Twelve spin-½ fermions on Haldane's sphere at 2l = 11 with Gaussian repulsion in the n = 1 level, total spin 4

N = 12 spin-½ fermions share the 12 orbitals of one Landau level on a sphere, a finite shell with l = 11/2. That is the value 2l = N − 1 of the ferromagnetic ν = 1 state. With n_m the number of pairs of angular momentum 2l − m (spin triplets for odd m, singlets otherwise), and Haldane's pseudopotentials V_m as coefficients,
H = 0.607 n₀ + 0.522 n₁ + 0.451 n₂ + 0.39 n₃ + 0.339 n₄ + 0.296 n₅ + 0.261 n₆ + 0.234 n₇ + 0.213 n₈ + 0.197 n₉ + 0.187 n₁₀ + 0.182 n₁₁.
These are the rounded values for exp(−r²/8) in the n = 1 Landau level, with r the chord in magnetic lengths ℓ and radius √(9/2). There is no neutralizing background. Bound the lowest energy E with total spin S = 4.

After allowing for any numerical error, bounds are rounded outwards (lower ones down, upper ones up), and the certificate's constant down. Gaps come from the printed numbers.

The 12 numbers n_m ≥ 0 sum to 66, of which S(S + 1)/2 + 3N(N − 2)/8 = 55 are triplets. Spread evenly over the pair states they give 25.1829, the mean energy of all 4,212 states with S = S_z = 4. The best S = 4 vector in 256 occupation states (0.2 s) gives E ≤ 24.7192. Gaps to the upper bound are given as shares of the 0.4637 gained below that mean.

Minimizing ⟨H⟩ over mean n_m, under conditions that every state obeys, bounds E from below. The rank-k density multipole has the square G_k = 12 + 2 Σ R_k(m) n_m ≥ 0, where the 6j symbol in R_k(m) = 12(−1)^m{11/2 11/2 11−m; 11/2 11/2 k} makes it a polynomial in x = (11 − m)(12 − m)/71.5 − 1: R₁ = x, R₂ = (429 x² + 6 x − 143)/280. The spin density gives G′_k = 36 + 2 (Σ_triplet − 3 Σ_singlet) R_k n_m ≥ 0.
With G₁ alone, the minimum 24.2828 has n₃ = 682/15, n₄ = 11 and n₅ = 143/15, where R₁ ≈ 0.007, −0.217, −0.413 and G₁ = 0.
With G₁ and G₂ alone, the minimum 24.6966 has n₁ ≈ 25.85, n₅ ≈ 26.15, n₆ = 11 and n₉ ≈ 3.00, where R₂ ≈ −0.055, −0.259, −0.007, 0.755 and G₁ = G₂ = 0.
With G₁, …, G₄ alone, the minimum 24.7043 has n₁ ≈ 22.25, n₃ ≈ 12.19, n₅ ≈ 15.13, n₆ = 11 and n₁₁ = 212/39, where R₄ ≈ −0.478, 0.395, −0.087, −0.390, 1.000 and G₁ = G₂ = G₄ = 0.
With G₁, …, G₅ alone, the minimum 24.7072 has n₀ ≈ 0.0395, n₁ ≈ 20.84, n₃ ≈ 17.79, n₅ ≈ 7.66, n₆ ≈ 10.96, n₇ ≈ 0.667 and n₉ = 330/41, where R₅ ≈ 0.075, −0.333, 0.168, −0.340, 0.021, 0.390, 0.007 and G₁ = G₂ = G₃ = G₄ = G₅ = 0.
Each row gives the bound, and the multipole that its minimum violates most (relative to its constant term), both from unrounded n_m.
conditions | E ≥ | gap | worst multipole | time
G_k, k ≤ 1 | 24.2828 | 94% | G₂ = −49 | 1 ms
G_k, k ≤ 2 | 24.6966 | 4.9% | G₄ = −24 | 2 ms
G_k, k ≤ 3 | 24.6966 | 4.9% | G₄ = −24 | 2 ms
G_k, k ≤ 4 | 24.7043 | 3.2% | G₅ = −19 | 2 ms
G_k, k ≤ 5 | 24.7072 | 2.6% | G₈ = −13 | 3 ms
G_k, k ≤ 6 | 24.7072 | 2.6% | G₈ = −13 | 2 ms
G_k, k ≤ 8 | 24.7110 | 1.8% | all ≥ 0 | 3 ms
all G_k, G′_k | 24.7110 | 1.8% | all ≥ 0 | 8 ms
Onsager's choice, subtracting the potential's own multipole expansion, gives 24.6896 (gap 6.4%).

A rounded certificate for the full linear program subtracts
0.117083 G₁ + 0.0092 G₂ + 0.000104 G₃ + 0.000395 G₄ + 0.00033 G₅ + 0.000195 G₇ + 0.000297 G₈ + 0.000174 (triplets − 55)
from H, leaving the constant −1.521678 and pair energies ≥ 0.397465. So E ≥ 66·0.397465 − 1.521678 ≥ 24.7110. The best trial state's excess of 0.0082 over that sits, by unrounded values, in G₂ (46%), G₈ (14%), G₅ (9%), G₄ (8%), G₇ (8%) and n₈ (8%), with the other 7% in smaller terms.

For cubic O, O†O + OO† has no three-body part, so it constrains the n_m too. Its positivity for O = a†a†a† (T1: 28 blocks up to 4×4, 70 ms) gives 24.7135 (gap 1.2%). Adding O = a†a†a (T2: 33 blocks up to 12×12, 0.2 s) gives 24.7162 (gap 0.65%). In all, 24.7162 ≤ E ≤ 24.7192, with the lower bound from the run with T2, whose own certificate isn't printed.

The mean n_m for m ≤ 9 at each optimum, and the structure factor from all the unrounded n_m (uncertified):
m | x | spread evenly | linear program | + T1, T2 | best trial
0 | 0.85 | 3.24 | 0.31 | 0.62 | 0.78
1 | 0.54 | 17.50 | 19.13 | 19.31 | 18.89
2 | 0.26 | 2.68 | 4.10 | 2.32 | 2.59
3 | 0.01 | 14.17 | 13.77 | 14.10 | 14.32
4 | −0.22 | 2.12 | 0 | 2.84 | 2.73
5 | −0.41 | 10.83 | 11.07 | 10.48 | 10.40
6 | −0.58 | 1.55 | 6.59 | 2.80 | 2.41
7 | −0.72 | 7.50 | 4.76 | 6.70 | 6.90
8 | −0.83 | 0.99 | 0 | 1.67 | 1.72
9 | −0.92 | 4.17 | 4.45 | 3.70 | 3.74
G_k/12 for k = 1, …, 11, linear program: 0, 0, 0, 0, 0, 0.98, 0, 0, 0.47, 0.91, 0.14.
+ T1, T2: 0.00, 0.01, 0.11, 0.07, 0.12, 0.24, 0.27, 0.30, 0.40, 0.46, 0.50.
Best trial: 0.00, 0.03, 0.09, 0.14, 0.19, 0.23, 0.28, 0.32, 0.37, 0.43, 0.49.

The same conditions, spin by spin:
S | E ≥ | E ≤
0 | 24.7192 | 24.7303
1 | 24.7189 | 24.7304
2 | 24.7183 | 24.7249
3 | 24.7174 | 24.7253
4 | 24.7162 | 24.7192
5 | 24.7147 | 24.7222
6 | 24.7129 | 24.7131
So the ground state has S = 6.